Zero-point energy of ²⁰Ne₂⁺ from local energies

The ²Σ⁺ state of ²⁰Ne₂⁺, not rotating and with electron spin ignored, is modelled in cm⁻¹ on the whole line by

H = −13.22 d²/dx² + V, V = 2924y² + 290y³ + 60y⁴, y = 1 − e⁻ˣ < 1.

Here x = 2.8(r − 1.839) for a bond length r in Å, and the reduced mass 9.9962 u gives the kinetic coefficient K = 13.22. V was fitted to B3LYP/def2-TZVPP energies from 1.65 to 2.22 Å (rms error 0.5 cm⁻¹ about its unrounded minimum) and made to keep a single well outside that range; the rounded numbers define H.

Enclose the lowest eigenvalue E₀, and test the spectroscopic formulas for ²⁰Ne₂⁺ against it. All claims are about this model, not about experiment.

Bounds, including any figure marked "at least", are rounded outwards (lower ones down, upper ones up). Slacks and percentages come from the printed numbers.

Expanding, V = 2924(x² − 0.9008x³ + 0.4551x⁴ + …). Perturbation theory then gives levels Y₀₀ + ωₑ(v + ½) − ωₑxₑ(v + ½)², with ωₑ = 2√(13.22·2924) = 393.218921, ωₑxₑ = 11.090191 and Dunham's constant Y₀₀ = −0.090613.

A Morse curve D(y − η)² has levels (2v + 1)√(KD)(1 − η) − K(v + ½)². With D = 2586 and η = −0.006, V minus that curve is about −0.0931 − 31.03y + 338y² + 290y³ + 60y⁴, which is at least −0.78 (lowest at y = 0.043). So

E₀ ≥ √(13.22·2586)·1.006 − 13.22/4 − 0.78 ≥ 181.9.

For A = d/dx + W(y), H = K A†A + U with U = V − KW² + K(1 − y)dW/dy, so E₀ ≥ min U. A linear W repeats the Morse comparison. A term wy² in W would cancel the 290y³ at w ≈ 0.738, and keeps U bounded below for |w| < √(60/13.22) = 2.13. Take

W = −0.45038 + 14.854y + 0.736y²,
U ≈ 193.688 − 0.02791y − 3.574y² + 0.9435y³ + 52.84y⁴.

U has minima 193.627 at y = −0.189 and 193.628 at y = 0.179, so E₀ ≥ 193.62. That removes 99% of the Morse bound's slack. It is still 0.13 under the best upper bound below, 193.745723. In an uncertified grid solution the discarded K⟨A†A⟩ accounts for 0.00024 cm⁻¹, and the rest is the mean of U above the bound.

From above, take φ = exp(−14.47x − 14.9e⁻ˣ). Integrating by parts, 29.8⟨yⁿ⁺¹⟩ = (0.86 − n)⟨yⁿ⟩ + n⟨yⁿ⁻¹⟩, so ⟨y⟩ = 0.02886, ⟨y²⟩ = 0.0334215, ⟨y³⟩ = 0.0006583 and ⟨y⁴⟩ = 0.003317. The kinetic energy is 13.22·14.47/2, and

E₀ ≤ ⟨H⟩ ≈ 95.6467 + 97.7244 + 0.1909 + 0.1990, at most 193.762.

The local energy Hφ/φ ≈ 194.53 − 27.58y − 10.97y² + 290y³ + 60y⁴ has variance σ² = 19.393. Also V ≥ 2610(y + 0.02)² − 9, which puts E₁ above 529.6. Temple's inequality, E₀ ≥ ⟨H⟩ − σ²/(E₁ − ⟨H⟩), then lowers ⟨H⟩ by 19.393/(529.6 − 193.762) ≈ 0.0577, to E₀ ≥ 193.703.

Now multiply φ by a polynomial F(y). Any positive ψ gives Barta's bound E₀ ≥ min Hψ/ψ, which is the factorization with W = −ψ′/ψ; a linear program chooses F for it. Temple's bound uses the F of lowest energy (Ritz's). Each slack is the distance below 193.745723, relative to the anharmonic shift |E₀ − ωₑ/2| = 2.86.

degree ≤ | Barta | slack | Temple | slack | Ritz (upper) | time
0 | −3303.7 | 122000% | 193.703 | 1.5% | 193.762 | 200 ms
2 | 144.3 | 1730% | 193.716 | 1.0% | 193.759 | 400 ms
4 | 193.07 | 24% | 193.7447 | 0.036% | 193.74593 | 500 ms
6 | 193.690 | 1.9% | 193.745705 | 0.00063% | 193.745725 | 600 ms
8 | 193.7418 | 0.14% | 193.745722 | 3.5×10⁻⁵% | 193.745723 | 1.1 s

Barta's certificate for degree ≤ 6 is F = 1 + 0.02102y + 0.03317y² − 0.2225y³ − 0.2059y⁴ − 0.138y⁵. Its local energy dips to 193.6900 at y = −0.413, 193.6900 at y = −0.048 and 193.6900 at y = 0.245, while φ has an rms width of 0.18 in y. Sturm's theorem shows that neither F nor (H − 193.69)(Fφ)/φ has a root with y ≤ 1.

Barta's bound passes Temple's for φ alone at degree 8. For ²⁰Ne₂⁺ the best enclosure is 193.745722 ≤ E₀ ≤ 193.745723 cm⁻¹. Hence ωₑ/2 = 196.61 is too high by at least 2.8, ωₑ/2 − ωₑxₑ/4 = 193.8369 is too high by at least 0.091 and ωₑ/2 − ωₑxₑ/4 + Y₀₀ = 193.746300 is too high by at least 0.00057.

Gaps and ratios use the printed bounds unless stated. Intermediate decimals and uncertified values are each rounded from full precision. The final lower bound is the table's at degree 8, and the worked certificates are lower rungs.